A waveguide of width 4 with two bulges

x | 0 | 6 | 9 | 11 | 14 | 16 | 22 | 24 | 26 | 28
ceiling | 4 | 7 | 6 | 4 | 2 | 2 | 4 | 2 | 5 | 4
floor | 0 | 0 | 0 | 0 | 0 | 0 | 0 | 0 | 0 | 0

Two hard walls run straight between these heights, and level beyond them. Bound the eigenvalues λₙ of −∇² below the continuum.

Bounds are rounded outwards (lower ones down, upper ones up), and all levels with the potential V are rounded down. Gaps and percentages come from the printed numbers.

The continuum's edge is π²/16 = 0.6168503. A cross-section of width w costs at least V = π²/w², so the lowest level of −f″ + Vf is a lower bound. Trial states f(x) times the local transverse ground state instead see W = V + (π²(a² + ab + b²)/3 + (a − b)²/4)/w², where a and b are the floor's and ceiling's slopes. So every level of −f″ + Wf is an upper bound (Born–Huang).

x | w | a, b | Ww²
0 to 6 | 4 to 7 | 0, 1/2 | 13π²/12 + 1/16 = 10.75
6 to 9 | 7 to 6 | 0, −1/3 | 28π²/27 + 1/36 = 10.26
9 to 11 | 6 to 4 | 0, −1 | 4π²/3 + 1/4 = 13.41
11 to 14 | 4 to 2 | 0, −2/3 | 31π²/27 + 1/9 = 11.44
14 to 16 | 2 | 0, 0 | π² = 9.870
16 to 22 | 2 to 4 | 0, 1/3 | 28π²/27 + 1/36 = 10.26
22 to 24 | 4 to 2 | 0, −1 | 4π²/3 + 1/4 = 13.41
24 to 26 | 2 to 5 | 0, 3/2 | 7π²/4 + 9/16 = 17.83
26 to 28 | 5 to 4 | 0, −1/2 | 13π²/12 + 1/16 = 10.75

At the energy edge − κ², the solution that decays on the left starts with f′/f = κ. By Sturm, a level lies lower exactly if f has a node or ends with f′/f < −κ. In unit steps, integrate with each step's least V at κ = 0.57, and with its largest W at κ = 0.49. The integration carries unrounded values.

to x | w there | least V | f′/f | largest W | f′/f
1 | 9/2 | 0.487 | 0.491 | 0.672 | 0.525
2 | 5 | 0.395 | 0.400 | 0.531 | 0.448
3 | 11/2 | 0.326 | 0.311 | 0.430 | 0.348
4 | 6 | 0.274 | 0.223 | 0.356 | 0.242
5 | 13/2 | 0.234 | 0.133 | 0.299 | 0.129
6 | 7 | 0.201 | 0.035 | 0.255 | 0.002
7 | 20/3 | 0.201 | −0.056 | 0.231 | −0.151
8 | 19/3 | 0.222 | −0.135 | 0.256 | −0.329
9 | 6 | 0.246 | −0.211 | 0.285 | −0.642
10 | 5 | 0.274 | −0.291 | 0.536 | −1.258
11 | 4 | 0.395 | −0.266 | 0.838 | node
12 | 10/3 | 0.617 | 0.036 | 1.030 | –
13 | 8/3 | 0.888 | 0.521 | 1.609 | –
14 | 2 | 1.388 | 0.964 | 2.861 | –
15 | 2 | 2.467 | 1.443 | 2.467 | –
16 | 2 | 2.467 | 1.473 | 2.467 | –
17 | 7/3 | 1.813 | 1.252 | 2.566 | –
18 | 8/3 | 1.388 | 1.070 | 1.885 | –
19 | 3 | 1.097 | 0.924 | 1.443 | –
20 | 10/3 | 0.888 | 0.802 | 1.140 | –
21 | 11/3 | 0.734 | 0.699 | 0.924 | –
22 | 4 | 0.617 | 0.608 | 0.763 | –
23 | 3 | 0.617 | 0.582 | 1.490 | –
24 | 2 | 1.097 | 0.836 | 3.352 | –
25 | 7/2 | 0.806 | 0.743 | 4.459 | –
26 | 5 | 0.395 | 0.490 | 1.456 | –
27 | 9/2 | 0.395 | 0.400 | 0.531 | –
28 | 4 | 0.487 | 0.424 | 0.672 | –

The first ends above −0.57 with no node, so no level is below 0.2919. The second has a node, so λ₁ ≤ 0.3768. These and finer steps give these levels, where with V only the first is a bound:

step | levels with V | with W
1 | 0.2999, 0.4995, 0.5961 | 0.3705, 0.61046
1/4 | 0.3142, 0.5254 | 0.3501, 0.5839
1/32 | 0.3189, 0.5335 | 0.3448, 0.5757

Cutting off a lead 1.5 widths down with a Robin wall of coefficient κ leaves a tail that costs at least its threshold minus κ². So λₙ is at least the smaller of that and the cut region's n-th level, which finite elements bound by Lehmann–Goerisch. The same functions, with tails that decay at the rate κ, give upper bounds. Binding is the edge minus the upper bound.

n | κ | lower | upper | binding/edge | gap/binding
1 | 0.5277 | 0.338239 | 0.338240 | 45.2% | 0.00036%
2 | 0.2263 | 0.565606 | 0.565608 | 8.31% | 0.0039%

Neumann cuts at x = 0 and 28 leave level 3 at or above 0.7168, so exactly two levels lie below the edge. Of the binding energies of the first two, in steps of 1/32, V gives 107% and 163%, and W gives 98% and 80%.